# A lower bound from separate bonds, with squares for the couplings between them: two C–H σ bonds and one empty orbital of methyllithium

Methyllithium (CH₃Li, SMILES [Li]C). Bond lengths in Å: C–H3, C–H4 1.09. We keep 4 electrons in 5 atom-centred combinations of RHF/def2-SVP orbitals, and freeze the other 8. They are 1 = sp(C→H3), 2 = s(H3), 3 = sp(C→H4), 4 = s(H4), 5 = p(Li). Only the Coulomb integrals (pp|qq) and the larger exchange integrals (pq|pq) are kept, and the mean field of the others is included in h.

H = Σ h_pq E_pq + ½ Σ (pq|rs) (E_pq E_rs − δ_qr E_ps), where E_pq = a†_p↑ a_q↑ + a†_p↓ a_q↓. It is defined by these rounded integrals, in units of 10 millihartree, with h_pq = h_qp and (pq|rs) = (qp|rs) = (rs|pq). Any others are zero.
h11 = −182, h22 = −143, h33 = −182, h44 = −143, h55 = −63, h12 = −40, h13 = −4, h14 = −7, h15 = 4, h23 = −7, h24 = −5, h25 = 2, h34 = −40, h35 = −4, h45 = −2
(11|11) = 78, (11|22) = 49, (11|33) = 64, (11|44) = 38, (11|55) = 20, (22|22) = 81, (22|33) = 38, (22|44) = 27, (22|55) = 18, (33|33) = 78, (33|44) = 49, (33|55) = 20, (44|44) = 81, (44|55) = 18, (55|55) = 26
(13|13) = 7

Proved bounds are rounded outwards, the gaps between them come from the printed numbers, and a number after “at most” is rounded up. Means, estimates and other approximate numbers below are rounded one at a time, so a list of them can miss its exact total in the last digit, and one that shows as zero may just be small. The bounds and gains that are used to compare choices come from unrounded coefficients, so a proof with rounded ones can differ from them. Choices that are combined are tuned again together, so their gains do not simply add.

The aim is to bound the lowest energy E of 4 electrons from below, while solving nothing larger than two orbitals. Write E12 for E_pq with p = 1 and q = 2, n1 = E11, T12 = E12 + E21, d1 = n1 (n1 − 1)/2 for double occupation, and |X|² = X†X.

An exchange integral K = (pq|pq) contributes −½ K n_p n_q − 2K S_p·S_q + K P_pq to H, where S_p is the spin in orbital p and P_pq = (E_pq² + E_qp²)/2 moves a pair. Between fragments, count its first term as part of the Coulomb repulsion.

## Choosing the fragments

Keep together pairs of orbitals that form bonds in the Hartree–Fock state, and give each fragment the number of electrons that it has there, rounded:
A: orbitals 1 and 2, joined by h12 = −40, with two electrons
B: orbitals 3 and 4, joined by h34 = −40, with two electrons
C: orbital 5, with no electrons
Solving each bond in the mean field of the rest gives occupations near m = (1.1, 0.9, 1.1, 0.9, 0). The potential that these put on each orbital from the other fragments is (100.75, 66.1, 100.75, 66.1, 76.4). Measure each fragment's excess of electrons Q, and each bond's dipole D, from them:
QA = n1 + n2 − 2, QB = n3 + n4 − 2, QC = n5
DA = (n1 − n2)/2 − 0.1, DB = (n3 − n4)/2 − 0.1

Then, with the mean field's double counting as the constant,
H = −170.315 + HA + HB + HC + W − 4 T13 − 7 T14 + 4 T15 − 7 T23 − 5 T24 + 2 T25 − 4 T35 − 2 T45 − 14 S1·S3 + 7 P13
HA = −81.25 n1 − 76.9 n2 + 78 d1 + 81 d2 + 49 n1 n2 − 40 T12
HB = −81.25 n3 − 76.9 n4 + 78 d3 + 81 d4 + 49 n3 n4 − 40 T34
HC = 13.4 n5 + 26 d5
W = 40.875 QA QB + 19 QA QC + 16.75 QA DB + 19 QB QC + 16.75 QB DA + 2 QC DA + 2 QC DB + 11.5 DA DB

## A trial state

Each bond's lowest singlet comes from a 3 × 3 matrix. With the electrons created in the order of their orbitals, up before down, the fragments' states are close to
φA = 44|20⟩ + 50|↑↓⟩ − 50|↓↑⟩ + 39|02⟩, with ⟨HA⟩ ≈ −175.48 and ⟨DA²⟩ ≈ 0.41
φB = 44|20⟩ + 50|↑↓⟩ − 50|↓↑⟩ + 39|02⟩, with ⟨HB⟩ ≈ −175.48 and ⟨DB²⟩ ≈ 0.41
φC = |0⟩, with ⟨HC⟩ ≈ 0.00
From the unrounded means, their product Φ has an energy of about −521.25. Mixing in a little of what the couplings do to it, in amounts that are tuned numerically with the whole of H, gives
ψ = (1 − 0.06 DA DB + 0.02 E14 + 0.03 E23 + 0.02 E32 + 0.03 E41 − 0.08 E51 − 0.06 E52 + 0.08 E53 + 0.06 E54) Φ
and summing exactly over its determinants shows that E ≤ −523.15.

## A first bound

Each T lies between −2 and 2, so the hops between fragments contribute at least −70. Each P_pq − 2 S_p·S_q is at least −1, as its two parts act on different occupations, so the exchange contributes at least −7. W has only cross terms, and since 2xy ≥ −x² − y², it becomes a sum of squares once enough of each Q² and D² is added. What is added is subtracted from that fragment's Hamiltonian. The amounts are tuned numerically. A Q² costs nothing so long as the fragment still prefers its own number of electrons, but a D² costs its mean value, so the tuning keeps those small.

Completing squares exactly, with the last Q eliminated, confirms that
W + 49.2 QA² + 49.2 QB² + 8.2 DA² + 8.2 DB² ≥ 0.
Subtract from each fragment's Hamiltonian all the terms that were added for it to complete squares, and also μQ, with μ = 10, which changes nothing as the Q add up to zero. Its lowest levels with each number of electrons, rounded down, are then these.

| fragment | 0 | 1 | 2 | 3 | 4 |
| --- | --- | --- | --- | --- | --- |
| A | −176.89 | −160.43 | −178.94 | −161.16 | −178.19 |
| B | −176.89 | −160.43 | −178.94 | −161.16 | −178.19 |
| C | 0.00 | 3.40 | 32.80 | none | none |

Adding the lowest of each gives E ≥ −170.315 − 70 − 7 − 178.94 − 178.94 = −605.195.

The lower bound is at most 82.05 below the upper bound. Evaluating each nonnegative part in ψ shows where that slack lies.

| part | slack |
| --- | --- |
| the bound on the hops | 66.26 |
| the bound on the exchange | 7.00 |
| the quadratic form | 7.64 |
| fragment A, above its lowest level | 0.51 |
| fragment B, above its lowest level | 0.51 |
| fragment C, above its lowest level | 0.13 |

## What to improve

The couplings lower the energy from Φ to ψ by only about 1.90, as they act at second order, while this bound pays for them at first order. The cure is to use squares whose large part gives zero on Φ.

For the hops, it may help to use each bond's bonding and antibonding orbitals, which are nearly full and nearly empty unless the bond is stretched. Name them after the bond, with a star for antibonding. Before normalizing, simple ones are
A = (1, 1) and A* = (1, −1) on orbitals 1 and 2, with ⟨nA*⟩ ≈ 0.02 in φA
B = (1, 1) and B* = (1, −1) on orbitals 3 and 4, with ⟨nB*⟩ ≈ 0.02 in φB
Between the normalized orbitals, the hops are
−11.5 T(A, B) + 0.5 T(A, B*) + 0.5 T(A*, B) + 2.5 T(A*, B*) + (6/√2) T(A, 5) + (2/√2) T(A*, 5) − (6/√2) T(B, 5) − (2/√2) T(B*, 5)

With the best coefficients, better squares would gain this much (computed, not proved).

| better squares for | gain |
| --- | --- |
| the hops as they stand | 33.76 |
| the hops in terms of bonding and antibonding orbitals | 63.50 |
| the exchange | 5.62 |
| the dipoles | 6.34 |

Combined with the exchange and the dipoles, the two ways of treating the hops would gain about 50.63 and 77.63 in all, when tuned together. Treat the hops in terms of bonding and antibonding orbitals, the exchange and the dipoles.

Besides rounding, two things can make a proof fall short: its tuning leaves safety margins, and it doesn't split a coupling between two fragments if either unrounded part would be under a fifth of it.

## Squares for the hops that Pauli's principle blocks

A hop τ T between two nearly full orbitals p and q can hardly act. Summing over spin, |α a_p† − τ a_q†|²/α = τ T_pq + α (2 − n_p) + (τ²/α)(2 − n_q), in which both new terms nearly vanish on Φ. Between two nearly empty orbitals, use |α a_p + τ a_q|²/α in the same way. With α tuned, and rounding up,
−11.5 T(A, B) + 11.5(2 − nA) + 11.5(2 − nB) ≥ 0
2.5 T(A*, B*) + 2.54 nA* + 2.47 nB* ≥ 0
(2/√2) T(A*, 5) + 1.8 nA* + 1.12 n5 ≥ 0
−(2/√2) T(B*, 5) + 1.8 nB* + 1.12 n5 ≥ 0

## Squares for the charge transfer

Let [Q > 0] and [Q < 0] project on too many and too few electrons in the fragment of orbital p. Removing an electron from p either starts from Q > 0 or ends at Q < 0, so, summing over spin,
|α a_p [Q > 0] + τ a_q|²/α + |α′ a_p† [Q < 0] − τ a_q†|²/α′ = τ T_pq + α n_p [Q > 0] + (τ²/α) n_q + α′ (2 − n_p) [Q < 0] + (τ²/α′)(2 − n_q).
The terms with α and α′ act only on ionized fragments, whose levels have room to come down. A hop's coefficient can be split into a part τ for each of its ends, to use the room in both fragments. With tuned values, and rounding up,
0.5 T(A, B*) + 6.6 nB* [QB > 0] + 0.04 nA + 0.52(2 − nB*) [QB < 0] + 0.49(2 − nA) ≥ 0
0.5 T(A*, B) + 7.1 nA* [QA > 0] + 0.04 nB + 0.51(2 − nA*) [QA < 0] + 0.5(2 − nB) ≥ 0
(6/√2) T(A, 5) + 9.68 nA [QA > 0] + 1.86 n5 + 22(2 − nA) [QA < 0] + 0.82(2 − n5) ≥ 0
−(6/√2) T(B, 5) + 9.06 nB [QB > 0] + 1.99 n5 + 22(2 − nB) [QB < 0] + 0.82(2 − n5) ≥ 0

## Squares for the exchange

The spin S_p of one orbital in a bond turns the bond's singlet into its triplet. So does the anti-Hermitian spin current S_pq − S_qp, where S_pq = ½ a_p† σ a_q with σ the Pauli matrices. A combination Y of the two annihilates the singlet if, apart from its sign, the current's coefficient is the covalent amplitude divided by the sum of the ionic ones. Rounding that gives
Y1 = S1 − 0.6(S12 − S21)
Y3 = S3 − 0.6(S34 − S43)

For a spin S_r in another fragment, summing over components, |α Y_p + ½ τ S_r|²/α = τ S_p·S_r + α |Y_p|² + (τ²/4α) S_r², and α can grow until an excited level of p's fragment comes down to its ground state. With tuned values, and rounding up,
−7 S1·S3 + 12|Y1|² + 1.03 S3² ≥ 0
−7 S1·S3 + 12|Y3|² + 1.03 S1² ≥ 0

Removing a pair from orbital p, with b_p = a_p↓ a_p↑, either starts from Q > 0 in its fragment or ends at Q < −1. With brackets for the projectors on these, and e_p = 1 − n_p + d_p for an empty orbital, the squares |α b_p [Q > 0] + τ b_q|²/α + |α′ b_p† [Q < −1] + τ b_q†|²/α′ give, after rounding up,
3 P13 + 16 d1 [QA > 0] + 0.57 d3 + 22 e1 [QA < −1] + 0.41 e3 ≥ 0
4 P13 + 19 d3 [QB > 0] + 0.85 d1 + 23 e3 [QB < −1] + 0.7 e1 ≥ 0

## Squares for the dispersion

Give half of each product of two dipoles to each of its bonds. The terms of W with a dipole are then Σ D V, where the fields are
VA = 16.75 QB + 2 QC + 5.75 DB
VB = 16.75 QA + 2 QC + 5.75 DA
D doesn't vanish on a bond's state φ, but the anti-Hermitian current E_pq − E_qp excites φ in nearly the same way. So R = D + y (E_pq − E_qp) nearly annihilates it, when y minimizes the length of Rφ:
RA = DA − 0.41(E12 − E21), with ⟨|RA|²⟩ ≈ 0.003 in φA
RB = DB − 0.41(E34 − E43), with ⟨|RB|²⟩ ≈ 0.003 in φB
The current drops out of the cross term of the square w |R + V/2w|² = w |R|² + D V + V²/4w, because it commutes with V. That replaces D V by −V²/4w, a polarization energy, and subtracts w |R|² from the bond's Hamiltonian. So w can grow until that brings one of the bond's other levels down to φ. Tuning all the coefficients together gives w = 29.6 for A and w = 29.4 for B. What is left of W is its terms with two Q, which we call W′.

## The improved bound

Completing squares exactly, with the last Q eliminated, confirms that
W′ − VA²/118.4 − VB²/117.6 + 24.8 QA² + 24.5 QB² + 0.7 DA² + 0.7 DB² ≥ 0.
Subtract from each fragment's Hamiltonian all the terms that were added for it to complete squares, and also μQ, with μ = 8, which changes nothing as the Q add up to zero. Its lowest levels with each number of electrons, rounded down, are then these.

| fragment | 0 | 1 | 2 | 3 | 4 |
| --- | --- | --- | --- | --- | --- |
| A | −175.21 | −176.28 | −177.19 | −175.83 | −135.98 |
| B | −174.76 | −175.95 | −177.08 | −175.48 | −135.12 |
| C | −3.28 | −2.33 | 24.62 | none | none |

Adding the lowest of each gives E ≥ −170.315 − 177.19 − 177.08 − 3.28 = −527.865.

The lower bound is at most 4.72 below the upper bound. Evaluating each nonnegative part in ψ shows where that slack lies.

| part | slack |
| --- | --- |
| the squares for T(A, B) | 0.41 |
| the squares for T(A, B*) | 0.11 |
| the squares for T(A*, B) | 0.11 |
| the squares for T(A*, B*) | 0.09 |
| the squares for T(A, 5) | 0.49 |
| the squares for T(A*, 5) | 0.06 |
| the squares for T(B, 5) | 0.50 |
| the squares for T(B*, 5) | 0.06 |
| the squares for S1·S3 | 1.01 |
| the squares for P13 | 0.53 |
| the square with RA | 0.18 |
| the square with RB | 0.18 |
| the quadratic form | 0.48 |
| fragment A, above its lowest level | 0.24 |
| fragment B, above its lowest level | 0.26 |
| fragment C, above its lowest level | 0.04 |
| rounding of the total and of the rows above | −0.03 |

## Result

So, rounding outwards, −527.87 ≤ E ≤ −523.15 is proved for this Hamiltonian. The window is 4.72 wide (about 47 millihartree). Diagonalizing in floating point gives E ≈ −523.35, which isn't part of the proof.

# The same method for two C–H σ bonds and one empty orbital of methyllithium with its C–H3, C–H4 and C–H5 bonds stretched to 1.45 Å

Methyllithium (CH₃Li, SMILES [Li]C), with its C–H3, C–H4 and C–H5 bonds stretched from 1.09 to 1.45 Å. We keep 4 electrons in 5 atom-centred combinations of RHF/def2-SVP orbitals, and freeze the other 8. They are 1 = sp(C→H3), 2 = s(H3), 3 = sp(C→H4), 4 = s(H4), 5 = p(Li). Only the Coulomb integrals (pp|qq) and the larger exchange integrals (pq|pq) are kept, and the mean field of the others is included in h.

H = Σ h_pq E_pq + ½ Σ (pq|rs) (E_pq E_rs − δ_qr E_ps), where E_pq = a†_p↑ a_q↑ + a†_p↓ a_q↓. It is defined by these rounded integrals, in units of 10 millihartree, with h_pq = h_qp and (pq|rs) = (qp|rs) = (rs|pq). Any others are zero.
h11 = −163, h22 = −132, h33 = −163, h44 = −132, h55 = −61, h12 = −23, h13 = −5, h14 = −4, h15 = 4, h23 = −4, h24 = −2, h25 = 2, h34 = −23, h35 = −4, h45 = −2
(11|11) = 72, (11|22) = 41, (11|33) = 59, (11|44) = 32, (11|55) = 20, (22|22) = 73, (22|33) = 32, (22|44) = 22, (22|55) = 17, (33|33) = 72, (33|44) = 41, (33|55) = 20, (44|44) = 73, (44|55) = 17, (55|55) = 26
(13|13) = 6

The aim is to bound the lowest energy E of 4 electrons from below, while solving nothing larger than two orbitals.

## Choosing the fragments

Keep together pairs of orbitals that form bonds in the Hartree–Fock state, and give each fragment the number of electrons that it has there, rounded:
A: orbitals 1 and 2, joined by h12 = −23, with two electrons
B: orbitals 3 and 4, joined by h34 = −23, with two electrons
C: orbital 5, with no electrons
Solving each bond in the mean field of the rest gives occupations near m = (1, 1, 1, 1, 0). The potential that these put on each orbital from the other fragments is (88, 54, 88, 54, 74). Measure each fragment's excess of electrons Q, and each bond's dipole D, from them:
QA = n1 + n2 − 2, QB = n3 + n4 − 2, QC = n5
DA = (n1 − n2)/2, DB = (n3 − n4)/2

Then, with the mean field's double counting as the constant,
H = −142 + HA + HB + HC + W − 5 T13 − 4 T14 + 4 T15 − 4 T23 − 2 T24 + 2 T25 − 4 T35 − 2 T45 − 12 S1·S3 + 6 P13
HA = −75 n1 − 78 n2 + 72 d1 + 73 d2 + 41 n1 n2 − 23 T12
HB = −75 n3 − 78 n4 + 72 d3 + 73 d4 + 41 n3 n4 − 23 T34
HC = 13 n5 + 26 d5
W = 35.5 QA QB + 18.5 QA QC + 17 QA DB + 18.5 QB QC + 17 QB DA + 3 QC DA + 3 QC DB + 14 DA DB

## A trial state

Each bond's lowest singlet comes from a 3 × 3 matrix. With the electrons created in the order of their orbitals, up before down, the fragments' states are close to
φA = 35|20⟩ + 50|↑↓⟩ − 50|↓↑⟩ + 37|02⟩, with ⟨HA⟩ ≈ −144.90 and ⟨DA²⟩ ≈ 0.34
φB = 35|20⟩ + 50|↑↓⟩ − 50|↓↑⟩ + 37|02⟩, with ⟨HB⟩ ≈ −144.90 and ⟨DB²⟩ ≈ 0.34
φC = |0⟩, with ⟨HC⟩ ≈ 0.00
From the unrounded means, their product Φ has an energy of about −431.80. Mixing in a little of what the couplings do to it, in amounts that are tuned numerically with the whole of H, gives
ψ = (1 − 0.1 DA DB + 0.04 E13 + 0.04 E14 + 0.04 E31 + 0.04 E32 − 0.1 E51 − 0.06 E52 + 0.1 E53 + 0.06 E54) Φ
and summing exactly over its determinants shows that E ≤ −434.06.

## A first bound

Each T lies between −2 and 2, so the hops between fragments contribute at least −54. Each P_pq − 2 S_p·S_q is at least −1, as its two parts act on different occupations, so the exchange contributes at least −6.

Completing squares exactly, with the last Q eliminated, confirms that
W + 37.2 QA² + 37.2 QB² + 0.1 QC² + 10.8 DA² + 10.8 DB² ≥ 0.
Subtract from each fragment's Hamiltonian all the terms that were added for it to complete squares, and also μQ, with μ = 1, which changes nothing as the Q add up to zero. Its lowest levels with each number of electrons, rounded down, are then these.

| fragment | 0 | 1 | 2 | 3 | 4 |
| --- | --- | --- | --- | --- | --- |
| A | −146.80 | −138.45 | −148.85 | −138.93 | −147.80 |
| B | −146.80 | −138.45 | −148.85 | −138.93 | −147.80 |
| C | 0.00 | 11.90 | 49.60 | none | none |

Adding the lowest of each gives E ≥ −142 − 54 − 6 − 148.85 − 148.85 = −499.7.

The lower bound is at most 65.64 below the upper bound.

| part | slack |
| --- | --- |
| the bound on the hops | 49.66 |
| the bound on the exchange | 6.02 |
| the quadratic form | 8.14 |
| fragment A, above its lowest level | 0.63 |
| fragment B, above its lowest level | 0.63 |
| fragment C, above its lowest level | 0.56 |

## What to improve

The couplings lower the energy from Φ to ψ by only about 2.26, as they act at second order, while this bound pays for them at first order.

For the hops, it may help to use each bond's bonding and antibonding orbitals, which are nearly full and nearly empty unless the bond is stretched. Before normalizing, simple ones are
A = (1, 1) and A* = (1, −1) on orbitals 1 and 2, with ⟨nA*⟩ ≈ 0.05 in φA
B = (1, 1) and B* = (1, −1) on orbitals 3 and 4, with ⟨nB*⟩ ≈ 0.05 in φB
Between the normalized orbitals, the hops are
−7.5 T(A, B) − 1.5 T(A, B*) − 1.5 T(A*, B) + 0.5 T(A*, B*) + (6/√2) T(A, 5) + (2/√2) T(A*, 5) − (6/√2) T(B, 5) − (2/√2) T(B*, 5)

With the best coefficients, better squares would gain this much (computed, not proved).

| better squares for | gain |
| --- | --- |
| the hops as they stand | 25.99 |
| the hops in terms of bonding and antibonding orbitals | 44.42 |
| the exchange | 4.10 |
| the dipoles | 7.28 |

Combined with the exchange and the dipoles, the two ways of treating the hops would gain about 41.88 and 57.23 in all, when tuned together. Treat the hops in terms of bonding and antibonding orbitals, the exchange and the dipoles.

## Squares for the hops that Pauli's principle blocks

With α tuned, and rounding up,
−7.5 T(A, B) + 7.5(2 − nA) + 7.5(2 − nB) ≥ 0
0.5 T(A*, B*) + 0.5 nA* + 0.5 nB* ≥ 0
(2/√2) T(A*, 5) + 1.5 nA* + 1.34 n5 ≥ 0
−(2/√2) T(B*, 5) + 1.5 nB* + 1.34 n5 ≥ 0

## Squares for the charge transfer

With tuned values, and rounding up,
−1.5 T(A, B*) + 12 nB* [QB > 0] + 0.19 nA + 1.6(2 − nB*) [QB < 0] + 1.41(2 − nA) ≥ 0
−1.5 T(A*, B) + 12 nA* [QA > 0] + 0.19 nB + 1.6(2 − nA*) [QA < 0] + 1.41(2 − nB) ≥ 0
(3/√2) T(A, 5) + 4.2 nA [QA > 0] + 1.08 n5 + 7.5(2 − nA) [QA < 0] + 0.6(2 − n5) ≥ 0
(3/√2) T(A, 5) + 6 n5 [QC > 0] + 0.75 nA ≥ 0
−(3/√2) T(B, 5) + 4.2 nB [QB > 0] + 1.08 n5 + 7.5(2 − nB) [QB < 0] + 0.6(2 − n5) ≥ 0
−(3/√2) T(B, 5) + 6 n5 [QC > 0] + 0.75 nB ≥ 0

## Squares for the exchange

The spin S_p of one orbital in a bond turns the bond's singlet into its triplet. So does the anti-Hermitian spin current S_pq − S_qp, where S_pq = ½ a_p† σ a_q with σ the Pauli matrices. A combination Y of the two annihilates the singlet if, apart from its sign, the current's coefficient is the covalent amplitude divided by the sum of the ionic ones. Rounding that gives
Y1 = S1 − 0.69(S12 − S21)
Y3 = S3 − 0.69(S34 − S43)

With tuned values, and rounding up,
−6 S1·S3 + 7.1|Y1|² + 1.27 S3² ≥ 0
−6 S1·S3 + 7.1|Y3|² + 1.27 S1² ≥ 0

Removing a pair from orbital p, with b_p = a_p↓ a_p↑, either starts from Q > 0 in its fragment or ends at Q < −1. With brackets for the projectors on these, and e_p = 1 − n_p + d_p for an empty orbital, the squares |α b_p [Q > 0] + τ b_q|²/α + |α′ b_p† [Q < −1] + τ b_q†|²/α′ give
3 P13 + 7.2 d1 [QA > 0] + 1.25 d3 + 17 e1 [QA < −1] + 0.53 e3 ≥ 0
3 P13 + 7.2 d3 [QB > 0] + 1.25 d1 + 17 e3 [QB < −1] + 0.53 e1 ≥ 0

## Squares for the dispersion

The terms of W with a dipole are then Σ D V, where the fields are
VA = 17 QB + 3 QC + 7 DB
VB = 17 QA + 3 QC + 7 DA
D doesn't vanish on a bond's state φ, but the anti-Hermitian current E_pq − E_qp excites φ in nearly the same way. So R = D + y (E_pq − E_qp) nearly annihilates it, when y minimizes the length of Rφ:
RA = DA − 0.36(E12 − E21), with ⟨|RA|²⟩ ≈ 0.000 in φA
RB = DB − 0.36(E34 − E43), with ⟨|RB|²⟩ ≈ 0.000 in φB
Tuning all the coefficients together gives w = 26.1 for A and w = 26.1 for B.

## The improved bound

Completing squares exactly, with the last Q eliminated, confirms that
W′ − VA²/104.4 − VB²/104.4 + 21.9 QA² + 21.9 QB² + 1.5 DA² + 1.5 DB² ≥ 0.
Subtract from each fragment's Hamiltonian all the terms that were added for it to complete squares, and also μQ, with μ = −3, which changes nothing as the Q add up to zero. Its lowest levels with each number of electrons, rounded down, are then these.

| fragment | 0 | 1 | 2 | 3 | 4 |
| --- | --- | --- | --- | --- | --- |
| A | −147.15 | −148.53 | −149.14 | −148.30 | −125.33 |
| B | −147.15 | −148.53 | −149.14 | −148.30 | −125.33 |
| C | −2.40 | −2.04 | 24.32 | none | none |

Adding the lowest of each gives E ≥ −142 − 149.14 − 149.14 − 2.4 = −442.68.

The lower bound is at most 8.62 below the upper bound.

| part | slack |
| --- | --- |
| the squares for T(A, B) | 0.75 |
| the squares for T(A, B*) | 0.38 |
| the squares for T(A*, B) | 0.38 |
| the squares for T(A*, B*) | 0.05 |
| the squares for T(A, 5) | 1.41 |
| the squares for T(A*, 5) | 0.17 |
| the squares for T(B, 5) | 1.41 |
| the squares for T(B*, 5) | 0.17 |
| the squares for S1·S3 | 1.32 |
| the squares for P13 | 0.64 |
| the square with RA | 0.14 |
| the square with RB | 0.14 |
| the quadratic form | 0.78 |
| fragment A, above its lowest level | 0.43 |
| fragment B, above its lowest level | 0.43 |
| fragment C, above its lowest level | 0.02 |

## Result

So −442.68 ≤ E ≤ −434.06 is proved for this Hamiltonian. The window is 8.62 wide (about 86 millihartree). Diagonalizing in floating point gives E ≈ −434.41, which isn't part of the proof.

# The same method for two C–H σ bonds and one empty orbital of methyllithium with its C–H3, C–H4 and C–H5 bonds stretched to 2.00 Å

Methyllithium (CH₃Li, SMILES [Li]C), with its C–H3, C–H4 and C–H5 bonds stretched from 1.09 to 2.00 Å. We keep 4 electrons in 5 atom-centred combinations of RHF/def2-SVP orbitals, and freeze the other 8. They are 1 = p(C→H3), 2 = s(H3), 3 = p(C→H4), 4 = s(H4), 5 = pz(Li). Only the Coulomb integrals (pp|qq) and the larger exchange integrals (pq|pq) are kept, and the mean field of the others is included in h. Off-diagonal elements of h that are smaller than 20 millihartree are dropped.

H = Σ h_pq E_pq + ½ Σ (pq|rs) (E_pq E_rs − δ_qr E_ps), where E_pq = a†_p↑ a_q↑ + a†_p↓ a_q↓. It is defined by these rounded integrals, in units of 10 millihartree, with h_pq = h_qp and (pq|rs) = (qp|rs) = (rs|pq). Any others are zero.
h11 = −140, h22 = −115, h33 = −140, h44 = −115, h55 = −59, h12 = −11, h13 = −3, h15 = 4, h25 = 2, h34 = −11, h35 = −4, h45 = −2
(11|11) = 63, (11|22) = 31, (11|33) = 54, (11|44) = 25, (11|55) = 20, (22|22) = 65, (22|33) = 25, (22|44) = 17, (22|55) = 16, (33|33) = 63, (33|44) = 31, (33|55) = 20, (44|44) = 65, (44|55) = 16, (55|55) = 26
(13|13) = 4

The aim is to bound the lowest energy E of 4 electrons from below, while solving nothing larger than two orbitals.

## Choosing the fragments

Keep together pairs of orbitals that form bonds in the Hartree–Fock state, and give each fragment the number of electrons that it has there, rounded:
A: orbitals 1 and 2, joined by h12 = −11, with two electrons
B: orbitals 3 and 4, joined by h34 = −11, with two electrons
C: orbital 5, with no electrons
Solving each bond in the mean field of the rest gives occupations near m = (0.9, 1.1, 0.9, 1.1, 0). The potential that these put on each orbital from the other fragments is (74.3, 41.2, 74.3, 41.2, 71.2). Measure each fragment's excess of electrons Q, and each bond's dipole D, from them:
QA = n1 + n2 − 2, QB = n3 + n4 − 2, QC = n5
DA = (n1 − n2)/2 + 0.1, DB = (n3 − n4)/2 + 0.1

Then, with the mean field's double counting as the constant,
H = −112.19 + HA + HB + HC + W − 3 T13 + 4 T15 + 2 T25 − 4 T35 − 2 T45 − 8 S1·S3 + 4 P13
HA = −65.7 n1 − 73.8 n2 + 63 d1 + 65 d2 + 31 n1 n2 − 11 T12
HB = −65.7 n3 − 73.8 n4 + 63 d3 + 65 d4 + 31 n3 n4 − 11 T34
HC = 12.2 n5 + 26 d5
W = 29.75 QA QB + 18 QA QC + 17.5 QA DB + 18 QB QC + 17.5 QB DA + 4 QC DA + 4 QC DB + 19 DA DB

## A trial state

Each bond's lowest singlet comes from a 3 × 3 matrix. With the electrons created in the order of their orbitals, up before down, the fragments' states are close to
φA = 21|20⟩ + 50|↑↓⟩ − 50|↓↑⟩ + 30|02⟩, with ⟨HA⟩ ≈ −119.73 and ⟨DA²⟩ ≈ 0.21
φB = 21|20⟩ + 50|↑↓⟩ − 50|↓↑⟩ + 30|02⟩, with ⟨HB⟩ ≈ −119.73 and ⟨DB²⟩ ≈ 0.21
φC = |0⟩, with ⟨HC⟩ ≈ 0.00
From the unrounded means, their product Φ has an energy of about −351.63. Mixing in a little of what the couplings do to it, in amounts that are tuned numerically with the whole of H, gives
ψ = (1 − 0.14 DA DB + 0.06 E13 + 0.06 E31 − 0.12 E51 − 0.05 E52 + 0.12 E53 + 0.05 E54) Φ
and summing exactly over its determinants shows that E ≤ −353.93.

## A first bound

Each T lies between −2 and 2, so the hops between fragments contribute at least −30. Each P_pq − 2 S_p·S_q is at least −1, as its two parts act on different occupations, so the exchange contributes at least −4.

Completing squares exactly, with the last Q eliminated, confirms that
W + 27.2 QA² + 27.2 QB² + 0.1 QC² + 15.8 DA² + 15.8 DB² ≥ 0.
Subtract from each fragment's Hamiltonian all the terms that were added for it to complete squares, and also μQ, with μ = −7, which changes nothing as the Q add up to zero. Its lowest levels with each number of electrons, rounded down, are then these.

| fragment | 0 | 1 | 2 | 3 | 4 |
| --- | --- | --- | --- | --- | --- |
| A | −122.96 | −119.34 | −123.84 | −118.66 | −121.96 |
| B | −122.96 | −119.34 | −123.84 | −118.66 | −121.96 |
| C | 0.00 | 19.10 | 64.00 | none | none |

Adding the lowest of each gives E ≥ −112.19 − 30 − 4 − 123.84 − 123.84 = −393.87.

The lower bound is at most 39.94 below the upper bound.

| part | slack |
| --- | --- |
| the bound on the hops | 26.21 |
| the bound on the exchange | 4.01 |
| the quadratic form | 6.84 |
| fragment A, above its lowest level | 0.98 |
| fragment B, above its lowest level | 0.98 |
| fragment C, above its lowest level | 0.93 |
| rounding of the total and of the rows above | −0.01 |

## What to improve

The couplings lower the energy from Φ to ψ by only about 2.30, as they act at second order, while this bound pays for them at first order.

For the hops, it may help to use each bond's bonding and antibonding orbitals, which are nearly full and nearly empty unless the bond is stretched. Before normalizing, simple ones are
A = (1, 1) and A* = (1, −1) on orbitals 1 and 2, with ⟨nA*⟩ ≈ 0.20 in φA
B = (1, 1) and B* = (1, −1) on orbitals 3 and 4, with ⟨nB*⟩ ≈ 0.20 in φB
Between the normalized orbitals, the hops are
−1.5 T(A, B) − 1.5 T(A, B*) − 1.5 T(A*, B) − 1.5 T(A*, B*) + (6/√2) T(A, 5) + (2/√2) T(A*, 5) − (6/√2) T(B, 5) − (2/√2) T(B*, 5)

With the best coefficients, better squares would gain this much (computed, not proved).

| better squares for | gain |
| --- | --- |
| the hops as they stand | 20.52 |
| the hops in terms of bonding and antibonding orbitals | 20.07 |
| the exchange | 1.35 |
| the dipoles | 7.46 |

Combined with the exchange and the dipoles, the two ways of treating the hops would gain about 31.17 and 29.28 in all, when tuned together. Treat the hops as they stand, the exchange and the dipoles.

## Squares for the charge transfer

With tuned values, and rounding up,
−T13 + 4.4 n1 [QA > 0] + 0.23 n3 + 2.7(2 − n1) [QA < 0] + 0.38(2 − n3) ≥ 0
−2 T13 + 5.8 n3 [QB > 0] + 0.69 n1 + 3.2(2 − n3) [QB < 0] + 1.25(2 − n1) ≥ 0
4 T15 + 7.72 n5 [QC > 0] + 2.08 n1 ≥ 0
2 T25 + 3.8 n5 [QC > 0] + 1.06 n2 ≥ 0
−4 T35 + 7.43 n5 [QC > 0] + 2.16 n3 ≥ 0
−2 T45 + 3.8 n5 [QC > 0] + 1.06 n4 ≥ 0

## Squares for the exchange

The spin S_p of one orbital in a bond turns the bond's singlet into its triplet. So does the anti-Hermitian spin current S_pq − S_qp, where S_pq = ½ a_p† σ a_q with σ the Pauli matrices. A combination Y of the two annihilates the singlet if, apart from its sign, the current's coefficient is the covalent amplitude divided by the sum of the ionic ones. Rounding that gives
Y1 = S1 − 0.98(S12 − S21)
Y3 = S3 − 0.98(S34 − S43)

With tuned values, and rounding up,
−4 S1·S3 + 3.8|Y1|² + 1.06 S3² ≥ 0
−4 S1·S3 + 3.9|Y3|² + 1.03 S1² ≥ 0

Removing a pair from orbital p, with b_p = a_p↓ a_p↑, either starts from Q > 0 in its fragment or ends at Q < −1. With brackets for the projectors on these, and e_p = 1 − n_p + d_p for an empty orbital, the squares |α b_p [Q > 0] + τ b_q|²/α + |α′ b_p† [Q < −1] + τ b_q†|²/α′ give
2 P13 + 5.3 d1 [QA > 0] + 0.76 d3 + 10 e1 [QA < −1] + 0.4 e3 ≥ 0
2 P13 + 3.6 d3 [QB > 0] + 1.12 d1 + 12 e3 [QB < −1] + 0.34 e1 ≥ 0

## Squares for the dispersion

The terms of W with a dipole are then Σ D V, where the fields are
VA = 17.5 QB + 4 QC + 9.5 DB
VB = 17.5 QA + 4 QC + 9.5 DA
D doesn't vanish on a bond's state φ, but the anti-Hermitian current E_pq − E_qp excites φ in nearly the same way. So R = D + y (E_pq − E_qp) nearly annihilates it, when y minimizes the length of Rφ:
RA = DA − 0.25(E12 − E21), with ⟨|RA|²⟩ ≈ 0.004 in φA
RB = DB − 0.25(E34 − E43), with ⟨|RB|²⟩ ≈ 0.004 in φB
Tuning all the coefficients together gives w = 28.8 for A and w = 26.9 for B.

## The improved bound

Completing squares exactly, with the last Q eliminated, confirms that
W′ − VA²/115.2 − VB²/107.6 + 20.1 QA² + 19.5 QB² + 1.5 QC² + 1.8 DA² + 2.1 DB² ≥ 0.
Subtract from each fragment's Hamiltonian all the terms that were added for it to complete squares, and also μQ, with μ = −12.4, which changes nothing as the Q add up to zero. Its lowest levels with each number of electrons, rounded down, are then these.

| fragment | 0 | 1 | 2 | 3 | 4 |
| --- | --- | --- | --- | --- | --- |
| A | −123.75 | −125.68 | −126.10 | −125.41 | −105.79 |
| B | −122.65 | −124.38 | −124.87 | −124.30 | −103.35 |
| C | 0.00 | 0.35 | 23.70 | none | none |

Adding the lowest of each gives E ≥ −112.19 − 126.1 − 124.87 = −363.16.

The lower bound is at most 9.23 below the upper bound.

| part | slack |
| --- | --- |
| the squares for T13 | 2.50 |
| the squares for T15 | 1.16 |
| the squares for T25 | 0.73 |
| the squares for T35 | 1.22 |
| the squares for T45 | 0.73 |
| the squares for S1·S3 | 1.27 |
| the squares for P13 | 0.27 |
| the square with RA | 0.26 |
| the square with RB | 0.26 |
| the quadratic form | 0.55 |
| fragment A, above its lowest level | 0.13 |
| fragment B, above its lowest level | 0.13 |
| fragment C, above its lowest level | 0.02 |

## Result

So −363.16 ≤ E ≤ −353.93 is proved for this Hamiltonian. The window is 9.23 wide (about 92 millihartree). Diagonalizing in floating point gives E ≈ −354.34, which isn't part of the proof.